Counting pairs by their shells: a lower bound on the ground-state energy of Rb¹³⁺

In Rb¹³⁺, 24 electrons move around a fixed nucleus of charge Z = 37. In atomic units their nonrelativistic Hamiltonian is H = Σ h_i + Σ 1/r_ij, with h = −½∇² − Z/r and the second sum over the 276 pairs. We bound the ground-state energy E in the continuum, by reducing H to a function of how many electrons are in each hydrogenic shell. Working is shown rounded, but the final bounds have been verified in exact and interval arithmetic. Bounds on E are rounded outwards, and the windows between them come from the printed numbers. Some other working uses unrounded values, so its last digits may not match, and a number printed as zero may only be small.

The shells K, L, M, N, O, … of h have n = 1, 2, 3, 4, 5, …, levels −684.5/n², and room for 2n² electrons. An electron in the continuum has h ≥ 0, so it does no better than one in a high shell. Without any repulsion the lowest occupation is K²L⁸M¹⁴, with the energy −684.5(2 + 8/4 + 14/9) = −3802.8. From above, the hydrogenic state 1s² 2s² 2p⁶ 3s² 3p⁶ 3d⁶ ⁵D adds a repulsion of 1071.2. Its orbitals do better with the separate charges 36.6 for 1s, 34.7 for 2s, 32.9 for 2p, 30.9 for 3s, 28.1 for 3p and 23.4 for 3d, made orthogonal in order of n, and give E ≤ −2855.8.

A constant repulsion for each type of pair
Name a pair's type A by its two shells, and let Π_A project on the antisymmetric pair states of that type. Let r_A be the largest eigenvalue of r₁₂ within A, and c_AB the norm of its block between A and B. If a state has parts a and b of those types, then with any positive weights y, 2|a||b| ≤ (y_B/y_A)|a|² + (y_A/y_B)|b|². So on any chosen set of types, the matrix of r₁₂ is at most Σ d_A Π_A, with d_A = r_A + Σ c_AB y_B/y_A summed over the other chosen types. Bazley's inequality says that 1/r₁₂ is at least the inverse of that matrix. So 1/r₁₂ ≥ Σ Π_A/d_A, and pairs of the other types keep no repulsion. Then E is at least the lowest energy of any occupation of the shells. Electrons beyond the shells of those types do best to fill the next shells in order, so we consider only occupations in which they do. Each type that we add raises the d of the others.

We quote r and c for Z = 1, rounded up, so that a pair's repulsion is Z/d. Roughly, r² is the sum of the two shells' mean square radii, and the root mean square radius of an s orbital is n√((5n² + 1)/2), or 1.73 for K, 6.48 for L, 14.4 for M and 25.5 for N. If only one occupation mattered, with p_A pairs of type A, the best y_A would be proportional to √p_A/d_A. For each try we optimize the weights against all occupations, to two digits and between 0.000001 and 1.

To choose which types to try at each step, we take the four lowest occupations, less any that lie above the lowest by more than 3% of the window between our two bounds. We rank the types that keep no repulsion in them by their total number of pairs divided by √(n⁴ + n′⁴), a rough measure of r for the shells n and n′. We try adding each of the top three, and the top two together, as far as there are that many. We stop when nothing is left to try, or when every try gains under 0.6% of the window (1.2% if it adds two types).

Start
Take the types that occur in K²L⁸M¹⁴.
type | r | c to the types above | y
KK | 2.19 | – | 0.44
KL | 6.27 | 0.64 | 0.94
LL | 9.71 | 0.25, 0.88 | 0.67
KM | 13.62 | 0.27, 1.82, 0.41 | 0.55
LM | 16.81 | 0.16, 0.42, 2.49, 0.71 | 1
MM | 23.32 | 0.05, 0.16, 1.26, 0.40, 2.76 | 0.61
The occupation K²L⁸M¹⁴ now has the energy −3802.8 + 37(1/4.71 + 16/8.81 + 28/16.31 + 28/19.18 + 112/21.02 + 91/29.87) = −3300.3. The lowest occupation is K²L⁸M¹³N, at −3769.5 + 37(1/4.71 + 16/8.81 + 28/16.31 + 26/19.18 + 104/21.02 + 78/29.87) = −3301.1. Next come K²L⁸M¹²N² at −3300.6 and K²L⁸M¹⁴ at −3300.3. In K²L⁸M¹³N the couplings cost most for LM, whose d is 16.81 + (0.16·0.44 + 0.42·0.94 + 2.49·0.67 + 0.71·0.55 + 2.76·0.61)/1 = 21.02.

Step 1
In K²L⁸M¹³N, the pairs that keep no repulsion are 2 KN, 8 LN and 13 MN.

When both of a type's shells are full, each of its pair states is occupied exactly once, so the mean eigenvalue of r₁₂ can replace the largest. That follows from keeping the block of r₁₂ as a matrix and using the convexity of 1/x. The means are 5.55 for KL and 7.72 for LL.

Some couplings are forbidden by the Pauli principle. In K²L⁸M¹⁴, a pair of type MM can't become LM. A pair's set of types may depend on the other electrons' shells, since those commute with everything that acts on the pair. So we can leave out any type for which they leave no room, and its coupling with it. An outer type then pays nothing for its coupling to a full inner shell, so the weights should fall steeply outwards, until an occupation with an inner hole comes down level with the lowest.
try | r | lowest occupations, within 1 | gain
add KN | 24.07 | K²L⁸M¹³N, K²L⁸M¹²N² and K²L⁸M¹⁴ | 0.0
add LN | 26.99 | K²L⁸M¹³N, K²L⁸M¹²N² and K²L⁸M¹⁴ | 0.0
add MN | 33.43 | K²L⁸M¹⁴ and K²L⁸M¹³N | 0.3
add LN and MN | 26.99 and 33.43 | K²L⁸M¹⁴ and K²L⁸M¹³N | 0.3
use the means | – | K²L⁸M¹³N and K²L⁸M¹⁴ | 15.8
drop the forbidden couplings | – | K²L⁸M⁸N⁶, K²L⁷M¹⁵, K²L⁸M⁷N⁷ and 1 more | 112.9
So we drop the forbidden couplings. The weights become 1 for KK, 0.0042 for KL, 0.0000044 for LL, 0.0012 for KM, 0.0000025 for LM and 0.000001 for MM. The lowest occupation is K²L⁸M⁸N⁶, at −3603.1 + 37(1/2.19 + 16/6.79 + 28/11.41 + 16/13.62 + 64/17.91 + 28/23.32) = −3188.2. Next come K²L⁷M¹⁵ at −3188.1 and K²L⁸M⁷N⁷ at −3188.0. In K²L⁸M⁸N⁶ the couplings cost most for LL, whose d is 9.71 + (2.49·0.0000025 + 1.26·0.000001)/0.0000044 = 11.41.

Step 2
In K²L⁸M⁸N⁶, the pairs that keep no repulsion are 12 KN, 48 LN, 48 MN and 15 NN.
try | r | lowest occupations, within 1 | gain
add KN | 24.07 | K²L⁷M¹⁵, K²L⁸M⁹N⁵ and K²L⁸M⁸N⁶ | 3.2
add LN | 26.99 | K²L⁸M¹¹N³, K²L⁸M¹⁰N⁴ and K²L⁷M¹⁵ | 6.7
add MN | 33.43 | K²L⁸M¹¹N³, K²L⁷M¹⁵, K²L⁸M¹⁰N⁴ and 2 more | 9.4
add LN and MN | 26.99 and 33.43 | K²L⁷M¹⁵, K²L⁸M¹¹N³, K²L⁸M¹²N² and 2 more | 9.8
use the means | – | K²L⁷M¹⁴N, KL⁸M¹⁵, K²L⁸M⁸N⁶ and 2 more | 13.4
So we use the means. The weights become 0.96 for KK, 0.0021 for KL, 0.0000023 for LL, 0.00089 for KM, 0.0000019 for LM and 0.000001 for MM. The lowest occupation is K²L⁷M¹⁴N, at −3674.4 + 37(1/2.19 + 14/7.04 + 21/12.31 + 28/17.92 + 98/21.28 + 91/28.56) = −3174.8. Next come KL⁸M¹⁵ at −3174.8 and K²L⁸M⁸N⁶ at −3174.7. In K²L⁷M¹⁴N the couplings cost most for LM, whose d is 16.81 + (2.49·0.0000023 + 2.76·0.000001)/0.0000019 = 21.28.

Step 3
In K²L⁷M¹⁴N, the pairs that keep no repulsion are 2 KN, 7 LN and 14 MN.
try | r | lowest occupations, within 1 | gain
add KN | 24.07 | K²L⁷M¹⁴N, K²L⁸M⁹N⁵, K²L⁸M⁸N⁶ and 3 more | 1.0
add LN | 26.99 | K²L⁷M¹⁴N, K²L⁷M¹⁵, K²L⁸M⁹N⁵ and 1 more | 2.1
add MN | 33.43 | K²L⁷M¹⁵, K²L⁸M⁹N⁵, K²L⁸M⁸N⁶ and 1 more | 2.8
add LN and MN | 26.99 and 33.43 | K²L⁷M¹⁵, K²L⁸M⁹N⁵, K²L⁸M¹⁰N⁴ and 1 more | 2.8
Going by the gain for each type added, we add MN. Of the chosen types, it couples most to MM (c = 5.37) and LM (c = 1.65). The weights become 1 for KK, 0.01 for KL, 0.00003 for LL, 0.0057 for KM, 0.00003 for LM, 0.000017 for MM and 0.000001 for MN. The lowest occupation is K²L⁷M¹⁵, at −3707.7 + 37(1/2.20 + 14/7.31 + 21/12.94 + 30/16.82 + 105/20.92 + 105/28.51) = −3172.0. Next come K²L⁸M⁹N⁵ at −3171.9 and K²L⁸M⁸N⁶ at −3171.8.

Step 4
In K²L⁸M⁹N⁵, the pairs that keep no repulsion are 10 KN, 40 LN and 10 NN.
try | r | lowest occupations, within 1 | gain
add KN | 24.07 | K²L⁷M¹⁵, K²L⁸M⁹N⁵, K²L⁸M⁸N⁶ and 1 more | 0.0
add LN | 26.99 | K²L⁷M¹⁵, K²L⁸M⁹N⁵, K²L⁸M¹⁰N⁴ and 1 more | 0.0
add NN | 42.95 | K²L⁷M¹⁵, K²L⁸M⁹N⁵, K²L⁸M¹⁰N⁴ and 2 more | −0.1
add KN and LN | 24.07 and 26.99 | K²L⁸M⁹N⁵, K²L⁷M¹⁵, K²L⁸M¹⁰N⁴ and 1 more | 0.0
A negative gain comes only from our limits on the weights, since a new type with y → 0 would cost nothing. The gain is small, so we stop.

The proof
These are the types that we have chosen.
type | r | c to the types above | y
KK | 2.19 | – | 1
KL | 6.27 | 0.64 | 0.01
LL | 9.71 | 0.25, 0.88 | 0.00003
KM | 13.62 | 0.27, 1.82, 0.41 | 0.0057
LM | 16.81 | 0.16, 0.42, 2.49, 0.71 | 0.00003
MM | 23.32 | 0.05, 0.16, 1.26, 0.40, 2.76 | 0.000017
MN | 33.43 | 0.05, 0.12, 0.78, 0.21, 1.65, 5.37 | 0.000001
There are finitely many occupations to compare, and K²L⁷M¹⁵ is the lowest of them all. So −3172.0 ≤ E ≤ −2855.8, a window of 316.2.

Where the repulsion went
The hydrogenic state's repulsion is 1071.2. Replacing ⟨1/r₁₂⟩ by 1/⟨r₁₂⟩ in each of its pair states leaves 870.2. Using one distance for each type leaves 724.7. Paying for the couplings leaves 644.7. The occupation K²L⁷M¹⁵ then lies another 13.9 below K²L⁸M¹⁴.

A second case, with the same method and notation
In Kr¹⁰⁺, 26 electrons move around a fixed nucleus of charge Z = 36. In atomic units their nonrelativistic Hamiltonian is H = Σ h_i + Σ 1/r_ij, with h = −½∇² − Z/r and the second sum over the 325 pairs. We bound the ground-state energy E in the continuum, by reducing H to a function of how many electrons are in each hydrogenic shell.

The shells K, L, M, N, O, … of h have n = 1, 2, 3, 4, 5, …, levels −648/n², and room for 2n² electrons. Without any repulsion the lowest occupation is K²L⁸M¹⁶, with the energy −648(2 + 8/4 + 16/9) = −3744.0. From above, the hydrogenic state 1s² 2s² 2p⁶ 3s² 3p⁶ 3d⁸ ³F adds a repulsion of 1198.7. Its orbitals do better with the separate charges 35.6 for 1s, 33.7 for 2s, 31.9 for 2p, 29.7 for 3s, 26.8 for 3p and 21.3 for 3d, made orthogonal in order of n, and give E ≤ −2704.2.

We quote r and c for Z = 1, rounded up, so that a pair's repulsion is Z/d. Roughly, r² is the sum of the two shells' mean square radii, and the root mean square radius of an s orbital is n√((5n² + 1)/2), or 1.73 for K, 6.48 for L, 14.4 for M and 25.5 for N.

Start
Take the types that occur in K²L⁸M¹⁶.
type | r | c to the types above | y
KK | 2.19 | – | 0.46
KL | 6.27 | 0.64 | 0.98
LL | 9.71 | 0.25, 0.88 | 0.71
KM | 13.62 | 0.27, 1.82, 0.41 | 0.54
LM | 16.81 | 0.16, 0.42, 2.49, 0.71 | 0.99
MM | 23.32 | 0.05, 0.16, 1.26, 0.40, 2.76 | 0.57
The occupation K²L⁸M¹⁶ now has the energy −3744.0 + 36(1/4.66 + 16/8.73 + 28/15.88 + 32/19.42 + 128/21.06 + 120/30.38) = −3186.5. The lowest occupation is K²L⁸M¹²N⁴, at −3618.0 + 36(1/4.66 + 16/8.73 + 28/15.88 + 24/19.42 + 96/21.06 + 66/30.38) = −3194.0. Next come K²L⁸M¹³N³ at −3193.9 and K²L⁸M¹¹N⁵ at −3192.9. In K²L⁸M¹²N⁴ the couplings cost most for LM, whose d is 16.81 + (0.16·0.46 + 0.42·0.98 + 2.49·0.71 + 0.71·0.54 + 2.76·0.57)/0.99 = 21.06.

Step 1
In K²L⁸M¹²N⁴, the pairs that keep no repulsion are 8 KN, 32 LN, 48 MN and 6 NN.

When both of a type's shells are full, each of its pair states is occupied exactly once, so the mean eigenvalue of r₁₂ can replace the largest. The means are 5.55 for KL and 7.72 for LL.

Some couplings are forbidden by the Pauli principle. In K²L⁸M¹⁶, a pair of type MM can't become LM.
try | r | lowest occupations, within 1 | gain
add KN | 24.07 | K²L⁸M¹³N³, K²L⁸M¹⁴N² and K²L⁸M¹²N⁴ | 1.2
add LN | 26.99 | K²L⁸M¹⁴N², K²L⁸M¹⁵N and K²L⁸M¹³N³ | 3.2
add MN | 33.43 | K²L⁸M¹⁵N, K²L⁸M¹⁴N², K²L⁸M¹⁶ and 1 more | 6.0
add LN and MN | 26.99 and 33.43 | K²L⁸M¹⁵N, K²L⁸M¹⁴N², K²L⁸M¹⁶ and 1 more | 6.0
use the means | – | K²L⁸M¹³N³, K²L⁸M¹²N⁴ and K²L⁸M¹⁴N² | 15.7
drop the forbidden couplings | – | K²L⁸M⁷N⁹, K²L⁷M¹⁵N², K²L⁷M¹⁴N³ and 2 more | 106.2
So we drop the forbidden couplings. The weights become 1 for KK, 0.00073 for KL, 0.0000046 for LL, 0.00019 for KM, 0.0000025 for LM and 0.000001 for MM. The lowest occupation is K²L⁸M⁷N⁹, at −3460.5 + 36(1/2.19 + 16/6.75 + 28/11.34 + 14/13.62 + 56/17.91 + 21/23.32) = −3087.8. Next come K²L⁷M¹⁵N² at −3087.7 and K²L⁷M¹⁴N³ at −3087.6. In K²L⁸M⁷N⁹ the couplings cost most for LL, whose d is 9.71 + (2.49·0.0000025 + 1.26·0.000001)/0.0000046 = 11.34.

Step 2
In K²L⁸M⁷N⁹, the pairs that keep no repulsion are 18 KN, 72 LN, 63 MN and 36 NN.
try | r | lowest occupations, within 1 | gain
add LN | 26.99 | K²L⁷M¹⁶N, K²L⁸M¹¹N⁵, K²L⁸M¹⁰N⁶ and 2 more | 15.6
add MN | 33.43 | K²L⁷M¹⁷, K²L⁸M⁶N¹⁰, K²L⁸M⁷N⁹ and 5 more | 20.4
add NN | 42.95 | K²L⁸M⁹N⁷, K²L⁷M¹⁵N², K²L⁸M¹⁰N⁶ and 2 more | 7.2
add LN and MN | 26.99 and 33.43 | K²L⁷M¹⁷, K²L⁸M¹²N⁴, K²L⁷M¹⁶N and 3 more | 23.3
use the means | – | K²L⁷M¹³N⁴, K²L⁸M⁷N⁹, K²L⁸M⁸N⁸ and 2 more | 13.2
Going by the gain for each type added, we add MN. Of the chosen types, it couples most to MM (c = 5.37) and LM (c = 1.65). The weights become 1 for KK, 0.0013 for KL, 0.0000085 for LL, 0.00061 for KM, 0.0000077 for LM, 0.0000043 for MM and 0.000001 for MN. The lowest occupation is K²L⁷M¹⁷, at −3654.0 + 36(1/2.19 + 14/7.13 + 21/12.06 + 34/17.51 + 119/21.31 + 136/29.51) = −3067.4. Next come K²L⁸M⁶N¹⁰ at −3067.4 and K²L⁸M⁷N⁹ at −3067.4.

Step 3
In K²L⁸M⁶N¹⁰, the pairs that keep no repulsion are 20 KN, 80 LN and 45 NN.
try | r | lowest occupations, within 1 | gain
add KN | 24.07 | K²L⁷M¹⁷, K²L⁸M¹⁰N⁶, K²L⁸M¹¹N⁵ and 4 more | 1.6
add LN | 26.99 | K²L⁷M¹⁷, K²L⁸M¹²N⁴, K²L⁷M¹⁶N and 3 more | 2.9
add NN | 42.95 | K²L⁷M¹⁷, K²L⁷M¹⁶N, K²L⁸M¹⁰N⁶ and 3 more | 1.2
add LN and NN | 26.99 and 42.95 | K²L⁷M¹⁶N, K²L⁸M¹²N⁴, K²L⁷M¹⁷ and 2 more | 2.7
use the means | – | K²L⁷M¹⁶N, K²L⁸M⁷N⁹, KL⁸M¹⁷ and 3 more | 5.9
So we use the means. The weights become 1 for KK, 0.0014 for KL, 0.0000089 for LL, 0.00086 for KM, 0.00001 for LM, 0.0000065 for MM and 0.000001 for MN. The lowest occupation is K²L⁷M¹⁶N, at −3622.5 + 36(1/2.19 + 14/7.40 + 21/13.52 + 32/16.59 + 112/20.99 + 120/28.39 + 16/84.83) = −3061.5. Next come K²L⁸M⁷N⁹ at −3061.4 and KL⁸M¹⁷ at −3061.3. In K²L⁷M¹⁶N the couplings cost most for LM, whose d is 16.81 + (2.49·0.0000089 + 2.76·0.0000065 + 1.65·0.000001)/0.00001 = 20.99.

Step 4
In K²L⁷M¹⁶N, the pairs that keep no repulsion are 2 KN and 7 LN.
try | r | lowest occupations, within 1 | gain
add KN | 24.07 | K²L⁷M¹⁶N, K²L⁸M⁸N⁸, K²L⁸M⁹N⁷ and 2 more | 0.2
add LN | 26.99 | K²L⁷M¹⁶N, K²L⁸M⁹N⁷, K²L⁸M¹⁰N⁶ and 3 more | 0.4
add NN | 42.95 | K²L⁷M¹⁶N, K²L⁸M⁹N⁷, K²L⁸M⁸N⁸ and 2 more | 0.0
add LN and NN | 26.99 and 42.95 | K²L⁷M¹⁶N, K²L⁸M¹⁰N⁶, K²L⁸M⁹N⁷ and 2 more | 0.2
The gain is small, so we stop.

The proof
These are the types that we have chosen.
type | r | c to the types above | y
KK | 2.19 | – | 1
KL | 6.27 | 0.64 | 0.0014
LL | 9.71 | 0.25, 0.88 | 0.0000089
KM | 13.62 | 0.27, 1.82, 0.41 | 0.00086
LM | 16.81 | 0.16, 0.42, 2.49, 0.71 | 0.00001
MM | 23.32 | 0.05, 0.16, 1.26, 0.40, 2.76 | 0.0000065
MN | 33.43 | 0.05, 0.12, 0.78, 0.21, 1.65, 5.37 | 0.000001
There are finitely many occupations to compare, and K²L⁷M¹⁶N is the lowest of them all. So −3061.6 ≤ E ≤ −2704.2, a window of 357.4.

Where the repulsion went
The hydrogenic state's repulsion is 1198.7. Replacing ⟨1/r₁₂⟩ by 1/⟨r₁₂⟩ in each of its pair states leaves 975.5. Using one distance for each type leaves 794.7. Paying for the couplings leaves 699.2. The occupation K²L⁷M¹⁶N then lies another 16.7 below K²L⁸M¹⁶.

A third case, with the same method and notation
In Rb⁷⁺, 30 electrons move around a fixed nucleus of charge Z = 37. In atomic units their nonrelativistic Hamiltonian is H = Σ h_i + Σ 1/r_ij, with h = −½∇² − Z/r and the second sum over the 435 pairs. We bound the ground-state energy E in the continuum, by reducing H to a function of how many electrons are in each hydrogenic shell.

The shells K, L, M, N, O, … of h have n = 1, 2, 3, 4, 5, …, levels −684.5/n², and room for 2n² electrons. Without any repulsion the lowest occupation is K²L⁸M¹⁸N², with the energy −684.5(2 + 8/4 + 18/9 + 2/16) = −4193. From above, the hydrogenic state 1s² 2s² 2p⁶ 3s² 3p⁶ 3d¹⁰ 4s² ¹S adds a repulsion of 1506. Its orbitals do better with the separate charges 36.5 for 1s, 34.5 for 2s, 32.8 for 2p, 30.6 for 3s, 27.5 for 3p, 21.2 for 3d and 25.3 for 4s, made orthogonal in order of n, and give E ≤ −2906.

We quote r and c for Z = 1, rounded up, so that a pair's repulsion is Z/d. Roughly, r² is the sum of the two shells' mean square radii, and the root mean square radius of an s orbital is n√((5n² + 1)/2), or 1.73 for K, 6.48 for L, 14.4 for M, 25.5 for N and 39.7 for O.

Start
Take the types that occur in K²L⁸M¹⁸N².
type | r | c to the types above | y
KK | 2.19 | – | 0.36
KL | 6.27 | 0.64 | 0.76
LL | 9.71 | 0.25, 0.88 | 0.49
KM | 13.62 | 0.27, 1.82, 0.41 | 0.57
LM | 16.81 | 0.16, 0.42, 2.49, 0.71 | 1
MM | 23.32 | 0.05, 0.16, 1.26, 0.40, 2.76 | 0.74
KN | 24.07 | 0.17, 0.77, 0.20, 3.78, 0.36, 0.16 | 0.0031
LN | 26.99 | 0.10, 0.24, 1.05, 0.44, 3.80, 1.84, 0.73 | 0.022
MN | 33.43 | 0.05, 0.12, 0.78, 0.21, 1.65, 5.37, 0.30, 2.25 | 0.13
NN | 42.95 | 0.02, 0.05, 0.26, 0.11, 0.64, 3.13, 0.25, 1.17, 5.63 | 0.000001
The lowest occupation is K²L⁸M¹⁸N², at −4193 + 37(1/4.88 + 16/9.24 + 28/18.98 + 36/18.42 + 144/21.15 + 153/29.38 + 4/1131.32 + 16/319.72 + 36/81.78 + 1/3949957.95) = −3531. Next come K²L⁸M¹⁷N³ at −3530 and K²L⁸M¹⁶N⁴ at −3528. In K²L⁸M¹⁸N² the couplings cost most for LM, whose d is 16.81 + (0.16·0.36 + 0.42·0.76 + 2.49·0.49 + 0.71·0.57 + 2.76·0.74 + 0.36·0.0031 + 3.80·0.022 + 1.65·0.13 + 0.64·0.000001)/1 = 21.15.

Step 1
When both of a type's shells are full, each of its pair states is occupied exactly once, so the mean eigenvalue of r₁₂ can replace the largest. The means are 5.55 for KL, 7.72 for LL, 11.62 for KM, 12.74 for LM and 16.51 for MM.

Some couplings are forbidden by the Pauli principle. In K²L⁸M¹⁸N², a pair of type NN can't become MN.
try | r | lowest occupations, within 2 | gain
use the means | – | K²L⁸M¹⁷N³ | 18
drop the forbidden couplings | – | K²L⁷M¹⁷N⁴, K²L⁸M¹⁶O⁴, KL⁸M¹⁸N³ and 7 more | 153
So we drop the forbidden couplings. The weights become 0.99 for KK, 0.0094 for KL, 0.000074 for LL, 0.005 for KM, 0.000078 for LM, 0.000049 for MM, 0.00037 for KN, 0.0000074 for LN, 0.000013 for MN and 0.000001 for NN. The lowest occupation is K²L⁷M¹⁷N⁴, at −4031 + 37(1/2.20 + 14/7.28 + 21/12.58 + 34/17.34 + 119/21.55 + 136/29.48 + 8/94.81 + 28/81.65 + 68/65.28 + 6/174.72) = −3378. Next come K²L⁸M¹⁶O⁴ at −3378 and KL⁸M¹⁸N³ at −3378. In K²L⁷M¹⁷N⁴ the couplings cost most for LM, whose d is 16.81 + (2.49·0.000074 + 2.76·0.000049 + 3.80·0.0000074 + 1.65·0.000013 + 0.64·0.000001)/0.000078 = 21.55.

Step 2
In K²L⁸M¹⁶O⁴, the pairs that keep no repulsion are 8 KO, 32 LO, 64 MO and 6 OO.
try | r | lowest occupations, within 2 | gain
add KO | 37.54 | K²L⁷M¹⁷N⁴, K²L⁸M¹⁶N²O², K²L⁸M¹⁶NO³ and 7 more | 0
add LO | 40.34 | K²L⁷M¹⁷N⁴, K²L⁸M¹⁶N³O, K²L⁸M¹⁶N⁴ and 7 more | 1
add MO | 46.49 | K²L⁸M¹⁶N⁴, K²L⁷M¹⁷N⁴, K²L⁸M¹⁶N³O and 8 more | 1
add LO and MO | 40.34 and 46.49 | K²L⁸M¹⁶N⁴, K²L⁷M¹⁷N⁴, KL⁸M¹⁸N³ and 8 more | 1
use the means | – | K²L⁷M¹⁷N³O, K²L⁷M¹⁷N⁴, K²L⁸M¹⁶O⁴ and 8 more | 5
So we use the means. The weights become 1 for KK, 0.0086 for KL, 0.000055 for LL, 0.0054 for KM, 0.00007 for LM, 0.000053 for MM, 0.00052 for KN, 0.0000081 for LN, 0.000015 for MN and 0.000001 for NN. The lowest occupation is K²L⁷M¹⁷N³O, at −4016 + 37(1/2.20 + 14/7.47 + 21/13.25 + 34/16.90 + 119/21.66 + 136/28.83 + 6/76.13 + 21/71.27 + 51/61.69 + 3/181.68) = −3373. Next come K²L⁷M¹⁷N⁴ at −3373 and K²L⁸M¹⁶O⁴ at −3373. In K²L⁷M¹⁷N³O the couplings cost most for LM, whose d is 16.81 + (2.49·0.000055 + 2.76·0.000053 + 3.80·0.0000081 + 1.65·0.000015 + 0.64·0.000001)/0.00007 = 21.66.

Step 3
In K²L⁷M¹⁷N³O, the pairs that keep no repulsion are 2 KO, 7 LO, 17 MO and 3 NO.
try | r | lowest occupations, within 2 | gain
add KO | 37.54 | K²L⁷M¹⁷N³O, K²L⁷M¹⁷N⁴, KL⁸M¹⁸N³ and 7 more | 0
add LO | 40.34 | K²L⁷M¹⁷N⁴, K²L⁸M¹⁶O⁴, K²L⁷M¹⁷N³O and 7 more | 0
add MO | 46.49 | K²L⁷M¹⁷N⁴, KL⁸M¹⁸N³, K²L⁸M¹⁶O⁴ and 8 more | 0
add LO and MO | 40.34 and 46.49 | K²L⁷M¹⁷N⁴, K²L⁸M¹⁶NO³, K²L⁸M¹⁶O⁴ and 7 more | 0
The gain is small, so we stop.

The proof
These are the types that we have chosen.
type | r | c to the types above | y
KK | 2.19 | – | 1
KL | 6.27 | 0.64 | 0.0086
LL | 9.71 | 0.25, 0.88 | 0.000055
KM | 13.62 | 0.27, 1.82, 0.41 | 0.0054
LM | 16.81 | 0.16, 0.42, 2.49, 0.71 | 0.00007
MM | 23.32 | 0.05, 0.16, 1.26, 0.40, 2.76 | 0.000053
KN | 24.07 | 0.17, 0.77, 0.20, 3.78, 0.36, 0.16 | 0.00052
LN | 26.99 | 0.10, 0.24, 1.05, 0.44, 3.80, 1.84, 0.73 | 0.0000081
MN | 33.43 | 0.05, 0.12, 0.78, 0.21, 1.65, 5.37, 0.30, 2.25 | 0.000015
NN | 42.95 | 0.02, 0.05, 0.26, 0.11, 0.64, 3.13, 0.25, 1.17, 5.63 | 0.000001
There are finitely many occupations to compare, and K²L⁷M¹⁷N³O is the lowest of them all. So −3374 ≤ E ≤ −2906, a window of 468.

Where the repulsion went
The hydrogenic state's repulsion is 1506. Replacing ⟨1/r₁₂⟩ by 1/⟨r₁₂⟩ in each of its pair states leaves 1226. Using one distance for each type leaves 1202. Paying for the couplings leaves 1140. The occupation K²L⁷M¹⁷N³O then lies another 321 below K²L⁸M¹⁸N².

A fourth case, with the same method and notation
In Rb⁶⁺, 31 electrons move around a fixed nucleus of charge Z = 37. In atomic units their nonrelativistic Hamiltonian is H = Σ h_i + Σ 1/r_ij, with h = −½∇² − Z/r and the second sum over the 465 pairs. We bound the ground-state energy E in the continuum, by reducing H to a function of how many electrons are in each hydrogenic shell.

The shells K, L, M, N, O, … of h have n = 1, 2, 3, 4, 5, …, levels −684.5/n², and room for 2n² electrons. Without any repulsion the lowest occupation is K²L⁸M¹⁸N³, with the energy −684.5(2 + 8/4 + 18/9 + 3/16) = −4235. From above, the hydrogenic state 1s² 2s² 2p⁶ 3s² 3p⁶ 3d¹⁰ 4s² 4p ²P° adds a repulsion of 1561. Its orbitals do better with the separate charges 36.5 for 1s, 34.5 for 2s, 32.8 for 2p, 30.6 for 3s, 27.4 for 3p, 21.2 for 3d, 25.2 for 4s and 21.5 for 4p, made orthogonal in order of n, and give E ≤ −2908.

Start
Take the types that occur in K²L⁸M¹⁸N³.
type | r | c to the types above | y
KK | 2.19 | – | 0.37
KL | 6.27 | 0.64 | 0.78
LL | 9.71 | 0.25, 0.88 | 0.5
KM | 13.62 | 0.27, 1.82, 0.41 | 0.58
LM | 16.81 | 0.16, 0.42, 2.49, 0.71 | 1
MM | 23.32 | 0.05, 0.16, 1.26, 0.40, 2.76 | 0.74
KN | 24.07 | 0.17, 0.77, 0.20, 3.78, 0.36, 0.16 | 0.036
LN | 26.99 | 0.10, 0.24, 1.05, 0.44, 3.80, 1.84, 0.73 | 0.08
MN | 33.43 | 0.05, 0.12, 0.78, 0.21, 1.65, 5.37, 0.30, 2.25 | 0.2
NN | 42.95 | 0.02, 0.05, 0.26, 0.11, 0.64, 3.13, 0.25, 1.17, 5.63 | 0.000001
The lowest occupation is K²L⁸M¹⁸N³, at −4235 + 37(1/4.90 + 16/9.27 + 28/19.08 + 36/18.70 + 144/21.54 + 153/30.07 + 6/122.76 + 24/110.02 + 54/65.62 + 3/4425042.95) = −3562. Next come K²L⁸M¹⁸N²O at −3561 and K²L⁸M¹⁸NO² at −3559. In K²L⁸M¹⁸N³ the couplings cost most for LM, whose d is 16.81 + (0.16·0.37 + 0.42·0.78 + 2.49·0.5 + 0.71·0.58 + 2.76·0.74 + 0.36·0.036 + 3.80·0.08 + 1.65·0.2 + 0.64·0.000001)/1 = 21.54.

Step 1
In K²L⁸M¹⁸N²O, the pairs that keep no repulsion are 2 KO, 8 LO, 18 MO and 2 NO.

When both of a type's shells are full, each of its pair states is occupied exactly once, so the mean eigenvalue of r₁₂ can replace the largest. The means are 5.55 for KL, 7.72 for LL, 11.62 for KM, 12.74 for LM and 16.51 for MM.

Some couplings are forbidden by the Pauli principle. In K²L⁸M¹⁸N³, a pair of type NN can't become MN.
try | r | lowest occupations, within 2 | gain
add KO | 37.54 | K²L⁸M¹⁸N³ and K²L⁸M¹⁸N²O | 0
add LO | 40.34 | K²L⁸M¹⁸N³ and K²L⁸M¹⁸N²O | 0
add MO | 46.49 | K²L⁸M¹⁸N³ and K²L⁸M¹⁸N²O | 0
add LO and MO | 40.34 and 46.49 | K²L⁸M¹⁸N³ and K²L⁸M¹⁸N²O | 0
use the means | – | K²L⁸M¹⁷N⁴, K²L⁸M¹⁷N³O, K²L⁸M¹⁷N²O² and 2 more | 21
drop the forbidden couplings | – | K²L⁷M¹⁷N⁴O, K²L⁸M¹⁶O⁵, K²L⁷M¹⁷N⁵ and 6 more | 157
So we drop the forbidden couplings. The weights become 1 for KK, 0.0054 for KL, 0.000048 for LL, 0.0027 for KM, 0.000049 for LM, 0.000029 for MM, 0.00024 for KN, 0.0000053 for LN, 0.0000088 for MN and 0.000001 for NN. The lowest occupation is K²L⁷M¹⁷N⁴O, at −4058 + 37(1/2.19 + 14/7.23 + 21/12.52 + 34/17.61 + 119/21.60 + 136/30.06 + 8/84.02 + 28/75.59 + 68/62.31 + 6/130.06) = −3406. Next come K²L⁸M¹⁶O⁵ at −3406 and K²L⁷M¹⁷N⁵ at −3406. In K²L⁷M¹⁷N⁴O the couplings cost most for LM, whose d is 16.81 + (2.49·0.000048 + 2.76·0.000029 + 3.80·0.0000053 + 1.65·0.0000088 + 0.64·0.000001)/0.000049 = 21.60.

Step 2
In K²L⁷M¹⁷N⁴O, the pairs that keep no repulsion are 2 KO, 7 LO, 17 MO and 4 NO.
try | r | lowest occupations, within 2 | gain
add KO | 37.54 | K²L⁷M¹⁷N⁵, K²L⁸M¹⁷O⁴, KL⁸M¹⁸N⁴ and 10 more | 1
add LO | 40.34 | K²L⁸M¹⁶N³O², K²L⁷M¹⁷N⁵, K²L⁸M¹⁶N⁴O and 9 more | 2
add MO | 46.49 | K²L⁸M¹⁶N⁵, K²L⁸M¹⁷O⁴, K²L⁷M¹⁷N⁵ and 9 more | 3
add LO and MO | 40.34 and 46.49 | K²L⁷M¹⁷N⁵, K²L⁸M¹⁶N⁵, K²L⁸M¹⁷O⁴ and 9 more | 3
use the means | – | K²L⁷M¹⁷N³O², K²L⁷M¹⁶N⁶, K²L⁷M¹⁷N²O³ and 8 more | 5
So we use the means. The weights become 1 for KK, 0.01 for KL, 0.000069 for LL, 0.0064 for KM, 0.000088 for LM, 0.000065 for MM, 0.00065 for KN, 0.00001 for LN, 0.000019 for MN and 0.0000015 for NN. The lowest occupation is K²L⁷M¹⁷N³O², at −4043 + 37(1/2.20 + 14/7.50 + 21/13.26 + 34/16.86 + 119/21.60 + 136/28.98 + 6/73.20 + 21/72.13 + 51/61.07 + 3/159.61) = −3401. Next come K²L⁷M¹⁶N⁶ at −3401 and K²L⁷M¹⁷N²O³ at −3401. In K²L⁷M¹⁷N³O² the couplings cost most for LM, whose d is 16.81 + (2.49·0.000069 + 2.76·0.000065 + 3.80·0.00001 + 1.65·0.000019 + 0.64·0.0000015)/0.000088 = 21.60.

Step 3
In K²L⁷M¹⁷N³O², the pairs that keep no repulsion are 4 KO, 14 LO, 34 MO, 6 NO and 1 OO.
try | r | lowest occupations, within 2 | gain
add KO | 37.54 | K²L⁸M¹⁶O⁵, K²L⁷M¹⁶N⁶, K²L⁷M¹⁷N³O² and 9 more | 1
add LO | 40.34 | K²L⁷M¹⁷N⁴O, K²L⁸M¹⁶O⁵, K²L⁷M¹⁷N⁵ and 9 more | 2
add MO | 46.49 | K²L⁷M¹⁷N⁵, K²L⁷M¹⁷N⁴O, K²L⁸M¹⁶N²O³ and 11 more | 2
add LO and MO | 40.34 and 46.49 | K²L⁷M¹⁷N⁵, K²L⁸M¹⁶N²O³, K²L⁷M¹⁷N⁴O and 11 more | 2
The gain is small, so we stop.

The proof
These are the types that we have chosen.
type | r | c to the types above | y
KK | 2.19 | – | 1
KL | 6.27 | 0.64 | 0.01
LL | 9.71 | 0.25, 0.88 | 0.000069
KM | 13.62 | 0.27, 1.82, 0.41 | 0.0064
LM | 16.81 | 0.16, 0.42, 2.49, 0.71 | 0.000088
MM | 23.32 | 0.05, 0.16, 1.26, 0.40, 2.76 | 0.000065
KN | 24.07 | 0.17, 0.77, 0.20, 3.78, 0.36, 0.16 | 0.00065
LN | 26.99 | 0.10, 0.24, 1.05, 0.44, 3.80, 1.84, 0.73 | 0.00001
MN | 33.43 | 0.05, 0.12, 0.78, 0.21, 1.65, 5.37, 0.30, 2.25 | 0.000019
NN | 42.95 | 0.02, 0.05, 0.26, 0.11, 0.64, 3.13, 0.25, 1.17, 5.63 | 0.0000015
There are finitely many occupations to compare, and K²L⁷M¹⁷N³O² is the lowest of them all. So −3401 ≤ E ≤ −2908, a window of 493.

Where the repulsion went
The hydrogenic state's repulsion is 1561. Replacing ⟨1/r₁₂⟩ by 1/⟨r₁₂⟩ in each of its pair states leaves 1270. Using one distance for each type leaves 1238. Paying for the couplings leaves 1174. The occupation K²L⁷M¹⁷N³O² then lies another 340 below K²L⁸M¹⁸N³.